Hydrogen in a spherical cavity: Temple and Lehmann bounds

In atomic units, H = −½∇² − 1/r acts in the 3D continuum region r < 10, with ψ = 0 at r = 10. Enclose E, the second level with ℓ = 1. Levels are counted within that sector.

Bounds, including intermediate ones, are rounded outwards (lower ones down, upper ones up). Gaps and percentages come from the printed numbers.

If E < ρ ≤ E₃, the third level, then (H − E)(H − ρ) ≥ 0. That gives Temple's E ≥ ⟨H⟩ − variance/(ρ − ⟨H⟩) whenever ⟨H⟩ < ρ. Removing the wall at r = 10 lowers every level, to the Coulomb level n = 1 + 3 = 4, so E₃ ≥ −1²/(2·4²) = −0.03125. A share 0.46 of the kinetic energy holds −1/r above its level n = 2, −0.125/0.46. The other 0.54 sees the empty cavity, whose third level exceeds 0.5944, so E₃ ≥ 0.54·0.5944 − 0.125/0.46 ≥ 0.04923. The tangent 1/r ≤ 1/r² + 1/4 turns the empty cavity's Bessel order 3/2 into 1/2. That function's third positive zero exceeds 9.424, so E₃ ≥ 9.424²/200 − 1/4 ≥ 0.1940. Rounding down, take ρ = 0.19.

Put r = 10x and write the radial function as r f(x). On 0 < x < 1,
  Hf = [−x f″ − 4f′ − 20f]/(200x).
The measure is x⁴ dx, and f needs f(1) = 0. The first four basis functions are
  f₁ = 1 − x,  Hf₁ = −(2/25)/x + 1/10
  f₂ = x − x²,  Hf₂ = −(1/50)/x − 1/20 + (1/10)x
  f₃ = x² − x³,  Hf₃ = −1/20 − (1/100)x + (1/10)x²
  f₄ = x³ − x⁴,  Hf₄ = −(9/100)x + (1/25)x² + (1/10)x³
i, j | ⟨fᵢ, fⱼ⟩ | ⟨fᵢ, Hfⱼ⟩ | ⟨Hfᵢ, Hfⱼ⟩
1, 1 | 1/105 | −1/1500 | 1/7500
1, 2 | 1/168 | −1/3500 | 1/10000
2, 2 | 1/252 | −1/14000 | 1/10500
1, 3 | 1/252 | −1/8400 | 31/350000
2, 3 | 1/360 | 1/50400 | 209/2100000
3, 3 | 1/495 | 1/12600 | 143/1260000
1, 4 | 1/360 | −1/25200 | 179/2100000
2, 4 | 1/495 | 1/16800 | 1331/12600000
3, 4 | 1/660 | 41/396000 | 53/420000
4, 4 | 1/858 | 1/8250 | 499/3465000

The 2×2 secular equation 625ε² − 20ε − 9 = 0 has roots −0.10506 and 0.13707 (rounded up), so E ≤ 0.13707. Lehmann's vector, which maximizes the Temple bound, is near
  f = 2f₁ − f₂ = 2 − 3x + x²,
  Hf = −(7/50)/x + 1/4 − (1/10)x,
with ⟨H⟩ = −201/2300 ≈ −0.0874 and variance 0.004884. Subtracting 0.004884/0.2774 ≈ 0.0176 gives E ≥ −0.1050.
The 3×3 secular equation 10000ε³ − 4500ε² − 375ε + 33 = 0 has roots −0.11631, 0.055546 and 0.51077 (rounded up), so E ≤ 0.055546. Lehmann's vector is near
  f = 6f₁ − 17f₂ + 10f₃ = 6 − 23x + 27x² − 10x³,
  Hf = −(7/50)/x + 19/20 − (9/5)x + x²,
with ⟨H⟩ = 759/12700 ≈ 0.05976 and variance 0.003357. Subtracting 0.003357/0.1302 ≈ 0.02578 gives E ≥ 0.0339.
The 4×4 secular equation ε⁴ − 1.36000ε³ + 0.250171ε² + 0.0329623ε − 0.00207554 ≈ 0 has roots −0.11859, 0.049290, 0.32012 and 1.1092 (rounded up), so E ≤ 0.049290. Lehmann's vector is near
  f = 21f₁ − 78f₂ + 84f₃ − 29f₄ = 21 − 99x + 162x² − 113x³ + 29x⁴,
  Hf = −(3/25)/x + 9/5 − (603/100)x + (181/25)x² − (29/10)x³,
with ⟨H⟩ = 3848/77825 ≈ 0.04944 and variance 1.533e-4. Subtracting 1.533e-4/0.1406 ≈ 0.00109 gives E ≥ 0.04835.

More polynomials close the gap, which is given relative to Δ = E₃ − E ≈ 0.267:
functions | Ritz upper | Temple with Ritz's vector | Lehmann lower | gap/Δ | seconds
2 | 0.14 | −1.15 | −0.11 | 0.94 | 0.002
3 | 0.056 | −0.006 | 0.036 | 0.075 | 0.003
4 | 0.04929 | 0.04714 | 0.04845 | 0.0031 | 0.005
5 | 0.0491909 | 0.0491884 | 0.0491891 | 6.7e-6 | 0.004
7 | 0.0491907607 | 0.0491907538 | 0.0491907580 | 1.0e-8 | 0.008

The lower bound that each floor gives, with four functions (the last is min Hψ/ψ for a polynomial with two nodes):
floor | ρ | Lehmann
free atom | −0.03125 | no bound
shared kinetic energy | 0.04923 | no bound
inverse-square tangent | 0.194 | 0.048481
local energy | 0.316 | 0.048964
At ρ = 0.19, raising the lower bound from 0.04845 to 0.0491907580 closes 88% of the 4-function gap.

Local-energy bounds on the lowest level at four values of ℓ:
ℓ | lower | upper
0 | −0.50000 | −0.49999
1 | −0.11886 | −0.11885
2 | −0.00710 | −0.00709
3 | 0.08824 | 0.08825
So E lies above the lowest levels of ℓ = 0, 1 and 2, and below every level of ℓ = 3.